Raising a 2-RDM bound without knowing the answer: 8 electrons in 7 orbitals of ethynol with its C1–C2–O angle at 100°

Ethynol (C₂H₂O, SMILES C#CO, with its heavy atoms numbered from the left), with its C1–C2–O angle set to 100°. It lies in the xy plane. Bond lengths in Å: C1–C2 1.20. We keep 8 electrons in 7 localized RHF/def2-SVP orbitals, and freeze the other 14. Filled in the mean field: 1 = σ(C1–C2), 2 = pz(O), 3 = p(C1) + sp(C2), 4 = πz(C1–C2). Empty: 5 = π*(C1–C2), 6 = πz*(C1–C2), 7 = σ*(C1–C2).

H = Σ h_pq E_pq + ½ Σ (pq|rs)(E_pq E_rs − δ_qr E_ps), where E_pq = a_p†a_q + b_p†b_q, and a and b annihilate up and down electrons. Our bounds are for this finite model, defined by these rounded integrals, with h_pq = h_qp, (pq|rs) = (qp|rs) = (rs|pq) and all others zero. Repulsion integrals under 15 were replaced by their mean field. All energies are in millihartree.
h11 = −4392, h22 = −3142, h33 = −3308, h44 = −3308, h55 = −3053, h66 = −3104, h77 = −2775, h13 = 170, h15 = 7, h17 = 104, h24 = −129, h26 = 101, h35 = −29, h37 = 93, h46 = 193, h57 = −26
(11|11) = 784, (11|22) = 319, (11|33) = 491, (11|44) = 555, (11|55) = 533, (11|66) = 530, (11|77) = 711, (22|22) = 745, (22|33) = 314, (22|44) = 289, (22|55) = 285, (22|66) = 357, (22|77) = 327, (33|33) = 547, (33|44) = 395, (33|55) = 407, (33|66) = 477, (33|77) = 512, (44|44) = 504, (44|55) = 472, (44|66) = 463, (44|77) = 530, (55|55) = 557, (55|66) = 434, (55|77) = 529, (66|66) = 528, (66|77) = 548, (77|77) = 708
(13|13) = 52, (14|14) = 83, (15|15) = 39, (16|16) = 27, (17|17) = 131, (26|26) = 35, (34|34) = 18, (35|35) = 93, (36|36) = 44, (37|37) = 37, (45|45) = 19, (46|46) = 114, (47|47) = 32, (56|56) = 16, (57|57) = 41, (67|67) = 43
(11|13) = −50, (11|15) = 17, (11|26) = −41, (11|35) = 27, (11|37) = −43, (22|13) = −28, (22|15) = −16, (22|17) = −26, (22|26) = 97, (22|37) = 15, (22|46) = −49, (22|57) = −23, (33|15) = −15, (33|17) = −59, (33|24) = 18, (33|26) = −34, (33|35) = −86, (33|46) = −77, (44|13) = −32, (44|17) = 33, (44|26) = −35, (44|35) = 39, (44|37) = −32, (44|46) = 40, (55|13) = −32, (55|17) = 66, (55|26) = −27, (55|35) = 68, (55|37) = −31, (55|46) = 64, (66|17) = −42, (66|24) = 15, (66|26) = −35, (66|35) = −32, (66|46) = −53, (77|13) = −36, (77|17) = −16, (77|26) = −43, (77|37) = −26, (77|46) = −18
(13|15) = 17, (13|17) = −26, (13|35) = −37, (13|46) = −23, (13|57) = 28, (14|36) = −27, (14|67) = 52, (15|57) = 32, (16|36) = 15, (16|47) = 26, (17|24) = −16, (17|35) = 70, (17|37) = −18, (17|46) = 92, (24|46) = −21, (34|36) = −18, (35|37) = −23, (35|46) = 75, (36|67) = −20, (37|46) = −18

We want a good lower bound on the energy E of the lowest singlet, and will compare with a trial state only at the end. The variational 2-RDM (two-electron reduced density matrix) lower bound, or bootstrap, is a semidefinite program. Its unknowns are the one- and two-body moments (expectation values), and it minimizes ⟨H⟩ under conditions that the true state meets. The moments that it finds, the minimizer, need not be those of any state. They can be taken real, and averaged over spin rotations and the changes of orbitals' signs that leave H unchanged. We start with the sum rules ⟨N⟩ = 8, ⟨E_pq N⟩ = 8⟨E_pq⟩ and ⟨S²⟩ = 0, and with ⟨O†O⟩ ≥ 0 for every O that removes two electrons (the P condition), adds two (Q) or moves one (G). At each step we try further conditions, going on to larger ones, up to a limit, if none gains much. We shortlist them by their results, and from that list keep the cheapest that gains at least half as much as the best.

For orbital 1, say, α1 = a1†a1, β1 = b1†b1, α1′ = 1 − α1, n1 = E11, m1 = 2 − n1, S1 is its spin, and z1 and s1 project on zero and single occupation. Numbers are computed in floating point unless they are called proved. Proved bounds are rounded outwards. Unproved energies and gains can be off by 1 in their last digit, as we round them so that they add up. Working uses the printed numbers, an expectation value given without working uses the unrounded moments, and a 0 may be a small number rounded.

Step 1. P, Q and G give −16659.592. We show a few of the moments, rounded, in units of 10⁻⁴.
moment | meaning | minimizer
n5 | electrons in π*(C1–C2) | 1022
m3 | holes in orbital 3 | 1016
n6 | electrons in πz*(C1–C2) | 808
m3n5 | holes in orbital 3 times electrons in π*(C1–C2) | 1389
m4n6 | holes in πz(C1–C2) times electrons in πz*(C1–C2) | 1077
m3n6 | holes in orbital 3 times electrons in πz*(C1–C2) | 600
S3·S5 | spin correlation of orbital 3 and π*(C1–C2) | −458
S4·S6 | spin correlation of πz(C1–C2) and πz*(C1–C2) | −340
S3·S6 | spin correlation of orbital 3 and πz*(C1–C2) | 39
E53E64 | electrons from orbital 3 to π*(C1–C2) and from πz(C1–C2) to πz*(C1–C2) | −3567
E53² | a pair from orbital 3 to π*(C1–C2) | −2358
E53 | an electron from orbital 3 to π*(C1–C2) | 2135

Erdahl's T1 condition is ⟨O†O + OO†⟩ ≥ 0 for any sum O of products of three annihilators. The three-body terms cancel. T2 is like T1, but for products of a creator followed by two annihilators. The negative eigenvalues of the whole T1 matrix, over spin orbitals, add up to −1326 in those units, with most weight on products of the orbitals 356 (8%), 346 (7%), 355 (6%) and 345 (5%). Those of T2 add up to −6910, led by 6†35 (4%), 4†35 (4%), 3†46 (3%) and 5†46 (3%).

To find the numbered tests, we scan thousands of simple inequalities at the minimizer, and pick a few that it breaks, favouring short ones with a large estimated gain.

(1) The spin of πz(C1–C2) can couple to σ*(C1–C2) only while that holds one electron, and S4·S7 is −¾ in a singlet and ¼ in a triplet. So S4·S7 ≤ ¼ s7.
⟨¼ s7 − S4·S7⟩ = ¼(61) − 21 = −5.75, which is impossible.

(2) This tests the amplitude for moving two electrons from orbital 3 and π*(C1–C2) to πz(C1–C2) and πz*(C1–C2) with the T2 operators u = b3†a3a5, v = b3†a4a6 and w = b6†a5a6, writing (u,v) for ⟨u†v + vu†⟩.
(u,u) = ⟨α3β3′α5 + α3′β3α5′⟩ = ⟨α3′ − α3′β3′ − α3′α5 + β3′α5⟩ = 508 − 207 − 500 + 194 = −5, which is already impossible
(v,v) = ⟨β3′α4α6 + β3α4′α6′⟩ = ⟨α4′ − β3′α4′ + β3′α6 − α4′α6⟩ = 396 − 145 + 163 − 383 = 31
(w,w) = ⟨α5α6β6′ + α5′α6′β6⟩ = ⟨β6 + α5α6 − α5β6 − α6β6⟩ = 404 + 133 − 154 − 174 = 209
(u,v) = ⟨a4†a6†a5a3⟩ = 3
(u,w) = ⟨a3†b6†b3a6⟩ = −26
(v,w) = ⟨−a4†b6†b3a5⟩ = 83
For O = 3u − 2v + w, (O,O) = 9(−5) + 4(31) + 209 − 12(3) + 6(−26) − 4(83) = −236, which is impossible.

(3) The spin of σ(C1–C2) can't pair fully with πz(C1–C2) and σ*(C1–C2) at once. They have spin j ≤ 1, and its product with a spin ½ is at least −(j + 1)/2. So S1·(S4 + S7) ≥ −s1.
⟨s1 + S1·S4 + S1·S7⟩ = 55 + (−27) + (−36) = −8, which is impossible.

Braces limit O to some orbitals. Three sets in braces give the orbitals for each of O's three factors. Doublet or quartet limits O to that spin. We can ask that a few orbitals have a positive reduced density matrix, with only the electron numbers and spins that the other orbitals can complete. Its higher moments are new unknowns, shared with any other condition on those orbitals.
A condition's cost is its number of Lagrange multipliers: one for an equation or inequality, and r(r + 1)/2 for each spin block with r rows, which makes 3724 for P, Q and G. Its least eigenvalue is that of its matrix at the current minimizer, in the moments' units, with a row for each distinct product of operators. Its gain is the rise in the bound when we add it and solve again. A density matrix has a row for each allowed state. Higher moments are chosen to make the least eigenvalue as large as possible, even where kept conditions share them.
To search for good orbitals for a type of condition, we estimate the gains of many choices, solve with up to three of the most promising, and list the best. Other candidates may just take the orbitals of a numbered test. In all we solve with 14 conditions, and list 9.
condition | cost | least eigenvalue | gain
(1) alone | 1 | – | 0.016
(3) alone | 1 | – | 0.036
density matrix of {4,7} | 15 | −2.6 | 0.016
quartet T2 on {3,4,5} | 45 | −30 | 0.291
(3) for every choice of orbitals | 105 | – | 0.047
T2 on {3,6}†{5,6}{3,4,5} | 308 | −48 | 0.624
quartet T1 | 630 | −7.7 | 0.477
T1 on {1,3,5,6,7} | 875 | −43 | 1.748
density matrix of {1,3,5,7} | 902 | −0.72 | 1.680
We keep T1 on {1,3,5,6,7}, and the bound rises to −16657.844.

Step 2. From here on we mostly pick moments that have changed a lot, or that a test below depends on.
moment | meaning | last minimizer | minimizer
n7 | electrons in σ*(C1–C2) | 123 | 118
z4 | πz(C1–C2) empty | 146 | 168
S3·S6 | spin correlation of orbital 3 and πz*(C1–C2) | 39 | 23
S4·S5 | spin correlation of πz(C1–C2) and π*(C1–C2) | 4 | 34
E54² | a pair from πz(C1–C2) to π*(C1–C2) | −412 | −761

The negative eigenvalues of T1 add up to −815, led by 456 (9%), 147 (8%), 345 (7%) and 356 (7%). Those of T2 add up to −4100, led by 3†46 (4%), 6†35 (4%), 6†45 (4%) and 4†36 (3%).

(4) X = β2′ + β4′ + α6 − α2′ − α4′ takes integer values, so X(X − 1) ≥ 0.
⟨½X(X − 1)⟩ = ⟨α2′ + α4′ − α2′β2′ + α2′α4′ − β2′α4′ − α2′β4′ + β2′β4′ − α2′α6 + β2′α6 − α4′β4′ − α4′α6 + β4′α6⟩ = 12 + 386 − 8 + 4 − 7 − 7 + 4 − 11 + 9 − 168 − 368 + 147 = −7, which is impossible.

(5) W = 3 S1·S7 − 5 S4·S7 vanishes unless σ*(C1–C2) has an unpaired electron. If only orbital 1 has one too, W ≥ −9/4, and if only 4 has, W ≥ −5/4. If both have, W is −½ in the quartet and −3 or 4 in the doublets. So W ≥ −3 s7.
⟨3 s7 + 3 S1·S7 − 5 S4·S7⟩ = 3(61) + 3(−41) − 5(21) = −45, which is impossible.

Three-positivity is ⟨O†O⟩ ≥ 0 for every O with terms of degree one and three, with the three-body moments as new unknowns.
We solve with 15 conditions, and list 8.
condition | cost | least eigenvalue | gain
(5) alone | 1 | – | 0.099
(4) for every choice of orbitals | 105 | – | 0.036
(5) for every choice of orbitals | 210 | – | 0.099
quartet T2 on {3,4,5,6} | 300 | −50 | 0.795
quartet T1 | 630 | −6.4 | 0.344
T1 on {1,3,4,5,6} | 875 | −49 | 0.846
three-positivity on {1,4,7} | 1094 | −6.4 | 0.132
T1 on {1,3,5}{1,4,6}{5,6,7} | 1099 | −31 | 1.207
We keep quartet T2 on {3,4,5,6}, and the bound rises to −16657.049.

Step 3.
moment | meaning | last minimizer | minimizer
z4 | πz(C1–C2) empty | 168 | 141
m4n5 | holes in πz(C1–C2) times electrons in π*(C1–C2) | 539 | 456
m4n6 | holes in πz(C1–C2) times electrons in πz*(C1–C2) | 1030 | 967
S1·S7 | spin correlation of σ(C1–C2) and σ*(C1–C2) | −41 | −42
E64E35 | electrons from πz(C1–C2) to πz*(C1–C2) and from π*(C1–C2) to orbital 3 | 592 | 540

The negative eigenvalues of T1 add up to −466, led by 147 (14%), 347 (7%), 156 (5%) and 157 (5%). Those of T2 add up to −2544, led by 5†47 (3%), 4†46 (2%), 6†17 (2%) and 6†47 (2%).

(6) This tests the amplitude for moving two electrons from σ(C1–C2) and πz*(C1–C2) to πz(C1–C2) and σ*(C1–C2) with the T2 operators u = b7†a1a7, v = b1†a1a3 and w = b6†a4a7.
(u,u) = ⟨α1α7β7′ + α1′α7′β7⟩ = ⟨α7 − α1′α7 + α1′β7 − α7β7⟩ = 60 − 53 + 25 − 28 = 4
(v,v) = ⟨α1β1′α3 + α1′β1α3′⟩ = ⟨β1′ − α1′β1′ + α1′α3′ − β1′α3′⟩ = 61 − 29 + 12 − 19 = 25
(w,w) = ⟨α4β6′α7 + α4′β6α7′⟩ = ⟨α7 + α4′β6 − α4′α7 − β6α7⟩ = 60 + 127 − 21 − 25 = 141
(u,v) = ⟨−a3†b7†b1a7⟩ = 6
(u,w) = ⟨−a4†b7†b6a1⟩ = 32
(v,w) = 0
For O = 5u − v − w, (O,O) = 25(4) + 25 + 141 − 10(6) − 10(32) + 2(0) = −114, which is impossible.

T2′ extends T2 by letting each of its two squares add its own single annihilators, on any of the same orbitals, to O.
We solve with 16 conditions, and list 7.
condition | cost | least eigenvalue | gain
quartet T2 on {1,4,6,7} | 300 | −8.2 | 0.279
T2 on {1,6,7}†{1,4}{3,7} | 378 | −5.6 | 0.193
T1 on {1,3,4,6,7} | 875 | −18 | 0.541
three-positivity on {1,4,7} | 1094 | −5.5 | 0.086
T1 on {1,3,5}{1,4,6}{5,6,7} | 1099 | −19 | 0.602
T1 on {4,6}{1,3,4,5,7}{1,3,5,6,7} | 1411 | −22 | 1.103
T2′ on {1,3,4,6,7}†{1,7}{4,6} | 1485 | −13 | 0.372
We keep T1 on {1,3,5}{1,4,6}{5,6,7}, and the bound rises to −16656.447.

Step 4. The unit is now 10⁻⁵.
moment | meaning | last minimizer | minimizer
m4n7 | holes in πz(C1–C2) times electrons in σ*(C1–C2) | 1092 | 818
S2·S4 | spin correlation of pz(O) and πz(C1–C2) | −67 | −82
S4·S7 | spin correlation of πz(C1–C2) and σ*(C1–C2) | 203 | 128
E62E46 | electrons from pz(O) to πz*(C1–C2) and from πz*(C1–C2) to πz(C1–C2) | −1148 | −1226
E71E53 | electrons from σ(C1–C2) to σ*(C1–C2) and from orbital 3 to π*(C1–C2) | −10700 | −11155

The negative eigenvalues of T1 add up to −2639, led by 466 (8%), 147 (7%), 456 (6%) and 446 (6%). Those of T2 add up to −17419, led by 3†46 (3%), 4†35 (2%), 3†35 (2%) and 6†46 (2%).

(7) This tests the amplitude for moving an electron from pz(O) to πz(C1–C2) with the T2 operators u = b2†a2a4, v = b2†a2a6 and w = b6†a2a6.
(u,u) = ⟨α2β2′α4 + α2′β2α4′⟩ = ⟨β2′ − α2′β2′ + α2′α4′ − β2′α4′⟩ = 134 − 75 + 22 − 77 = 4
(v,v) = ⟨α2β2′α6 + α2′β2α6′⟩ = ⟨α2′ − α2′β2′ − α2′α6 + β2′α6⟩ = 134 − 75 − 115 + 87 = 31
(w,w) = ⟨α2α6β6′ + α2′α6′β6⟩ = ⟨α6 − α2′α6 + α2′β6 − α6β6⟩ = 3870 − 115 + 87 − 1521 = 2321
(u,v) = ⟨−a6†a4α2′ + a6†a4β2′⟩ = −(−6) + 21 = 27
(u,w) = ⟨−a4†b6†b2a6⟩ = 228
(v,w) = ⟨b6†b2α2′ − b6†b2α6⟩ = −24 − (−169) = 145
For O = 11u − 3v − w, (O,O) = 121(4) + 9(31) + 2321 − 66(27) − 22(228) + 6(145) = −2844, which is impossible.

We solve with 18 conditions, and list 9.
condition | cost | least eigenvalue | gain
(7) for every choice of orbitals | 210 | – | 0.023
T1 on {1,4,6,7} | 220 | −15 | 0.014
T1 on {1,5,6}{1,5,7}{1,4,5,7} | 551 | −30 | 0.116
quartet T1 | 630 | −30 | 0.058
T2′ on {1,3,5,7}†{1,7}{4,6} | 1126 | −45 | 0.162
T1 on {4,6}{1,3,4,5,7}{1,3,5,6,7} | 1411 | −112 | 0.584
T1 on {1,3,4,5,6,7} | 2695 | −120 | 1.001
T2′ on {1,3,4,5,6}†{4,5,6}{3,4,5,6} | 4120 | −152 | 0.141
T1 on {3,5,6,7}{3,4,5,6,7}{1,2,4,5,6,7} | 4381 | −127 | 0.723
We keep T1 on {4,6}{1,3,4,5,7}{1,3,5,6,7}, and the bound rises to −16655.863.

Step 5. The unit is now 10⁻⁴.
moment | meaning | last minimizer | minimizer
z4 | πz(C1–C2) empty | 138 | 130
S1·S4 | spin correlation of σ(C1–C2) and πz(C1–C2) | −19 | −22
S4·S6 | spin correlation of πz(C1–C2) and πz*(C1–C2) | −338 | −343
E64 | an electron from πz(C1–C2) to πz*(C1–C2) | −1560 | −1584
E53² | a pair from orbital 3 to π*(C1–C2) | −2254 | −2310

The negative eigenvalues of T1 add up to −155, led by 137 (8%), 456 (8%), 466 (8%) and 346 (7%). Those of T2 add up to −1211, led by 3†35 (3%), 6†46 (2%), 3†46 (2%) and 6†17 (2%).

We solve with 5 conditions, and list 4.
condition | cost | least eigenvalue | gain
quartet T1 | 630 | −3.3 | 0.045
T1 on {1,3,4,5,6,7} | 2695 | −7.8 | 0.417
T2′ on {2,3,4,6}†{4,5,6}{2,3,4,5,6} | 5131 | −5.6 | 0.066
all of T1 | 6958 | −11 | 0.740
We keep T1 on {1,3,4,5,6,7}, and the bound rises to −16655.446.

Step 6.
moment | meaning | last minimizer | minimizer
m1m4 | holes in σ(C1–C2) times holes in πz(C1–C2) | 70 | 60
n5n7 | electrons in π*(C1–C2) times electrons in σ*(C1–C2) | 69 | 58
S1·S2 | spin correlation of σ(C1–C2) and pz(O) | 2 | 3
S2·S4 | spin correlation of pz(O) and πz(C1–C2) | −6 | −7
E53 | an electron from orbital 3 to π*(C1–C2) | 2174 | 2184

The negative eigenvalues of T1 add up to −97, led by 466 (12%), 267 (11%), 446 (6%) and 456 (5%). Those of T2 add up to −1026, led by 3†35 (3%), 6†46 (3%), 5†35 (2%) and 4†46 (2%).

(8) This tests the amplitude for moving an electron from pz(O) to πz(C1–C2) with the T2 operators u = b2†a2a4, v = b1†a1a4, w = b7†a4a7 and x = b4†a2a4.
(u,u) = ⟨α2β2′α4 + α2′β2α4′⟩ = ⟨β2′ − α2′β2′ + α2′α4′ − β2′α4′⟩ = 13 − 8 + 2 − 6 = 1
(v,v) = ⟨α1β1′α4 + α1′β1α4′⟩ = ⟨β1′ − α1′β1′ + α1′α4′ − β1′α4′⟩ = 58 − 22 + 8 − 22 = 22
(w,w) = ⟨α4α7β7′ + α4′α7′β7⟩ = ⟨α7 − α4′α7 + α4′β7 − α7β7⟩ = 57 − 12 + 20 − 20 = 45
(x,x) = ⟨α2α4β4′ + α2′α4′β4⟩ = ⟨β4′ + α2′α4′ − α2′β4′ − α4′β4′⟩ = 368 + 2 − 6 − 128 = 236
(u,v) = ⟨−a1†b2†b1a2⟩ = 2
(u,w) = ⟨a2†b7†b2a7⟩ = −1
(u,x) = ⟨−b4†b2 + b4†b2α2′ + b4†b2α4′⟩ = −43 + 3 + 15 = −25
(v,w) = ⟨a1†b7†b1a7⟩ = 30
(v,x) = ⟨−a1†b4†b1a2⟩ = 0
(w,x) = ⟨a7†b4†b7a2⟩ = 0
For O = 9u − 3v + 2w + x, (O,O) = 81(1) + 9(22) + 4(45) + 236 − 54(2) + 36(−1) + 18(−25) − 12(30) − 6(0) + 4(0) = −259, which is impossible.

We solve with 11 conditions, and list 8.
condition | cost | least eigenvalue | gain
quartet T1 | 630 | −1.3 | 0.009
density matrix of {1,2,4,7} | 902 | −0.10 | 0.096
T2 on {1,2,4,7} | 2380 | −3.0 | 0.043
T2′ on {2,3,4,5,6}†{2,4}{3,4,5} | 2470 | −4.2 | 0.058
three-positivity on {1,2,4,7} | 5732 | −3.8 | 0.071
all of T1 | 6958 | −7.6 | 0.323
quartet T2 on {1,3,4,5,6,7}†{1,3,4,5,6,7}{2,3,4,5,6,7} | 8001 | −5.7 | 0.569
T2′ on {1,2,3,4,5,6}†{4,5,6}{1,2,3,4,5,6} | 17853 | −12 | 0.195
We keep all of T1, and the bound rises to −16655.123.

Step 7.
moment | meaning | last minimizer | minimizer
m2 | holes in pz(O) | 26 | 19
m2n5 | holes in pz(O) times electrons in π*(C1–C2) | 30 | 16
m2n6 | holes in pz(O) times electrons in πz*(C1–C2) | 42 | 31
E64² | a pair from πz(C1–C2) to πz*(C1–C2) | −2061 | −2074
E51E73 | electrons from σ(C1–C2) to π*(C1–C2) and from orbital 3 to σ*(C1–C2) | 351 | 363

The whole T1 matrix has hardly any negative part. The negative eigenvalues of T2 add up to −520, led by 3†35 (5%), 5†35 (4%), 6†46 (4%) and 4†16 (3%).

condition | cost | least eigenvalue | gain
quartet T1 | 630 | 0 | 0.000
quartet T2 on {1,3,4,5,6,7}†{1,3,4,5,6,7}{2,3,4,5,6,7} | 8001 | −3.8 | 0.363
three-positivity on {1,3,4,6,7} | 21330 | −6.4 | 0.582
We keep quartet T2 on {1,3,4,5,6,7}†{1,3,4,5,6,7}{2,3,4,5,6,7}, and the bound rises to −16654.760.

We stop here, at our limit of seven steps.

How much is still missing? The bound has risen by 4.832, while the sum of T2's negative eigenvalues, in units of 10⁻⁴, has gone from −6910 to −255. But that sum can't see what T2 itself misses, so a small one doesn't mean a small gap. To know, we need an upper bound.
A configuration lists the number of electrons in each orbital. The upper bound comes from a trial state, here the lowest singlet eigenvector, at −16652.355. Its main configurations, with their weights rounded down, are 2222000 89.6%, 2211110 2.9%, 2212100 2.7%, 2202200 1.2%, 2220020 0.99%, 2221010 0.96%. So the gap was 7.237 and is now 2.405, with 67% of it closed.

These seven additions cost 21339. Leaving out each addition in turn would lose 0.000, 0.000, 0.000, 0.000, 0.000, 0.117 and 0.363. So T1 on {1,3,4,5,6,7}, for one, could now be dropped. For comparison, P, Q and G would leave 2.768 with all of T1 at a cost of 6958, or 0.493 with all of T2′ at a cost of 74781.

For the conditions that we kept, the Lagrange multipliers write H as a constant plus terms with nonnegative expectation values (a sum-of-squares certificate, too long to print). Rounding them and the trial state, checking in exact arithmetic and rounding the result outwards proves −16654.760 ≤ E ≤ −16652.355.
Evaluating the certificate in the trial state shows where the remaining gap is, rounded so as to add up: 0.039 in P, 0.113 in Q, 1.244 in G, 0.433 in all of T1 and 0.576 in quartet T2 on {1,3,4,5,6,7}†{1,3,4,5,6,7}{2,3,4,5,6,7}. The other conditions have under 0.001 each.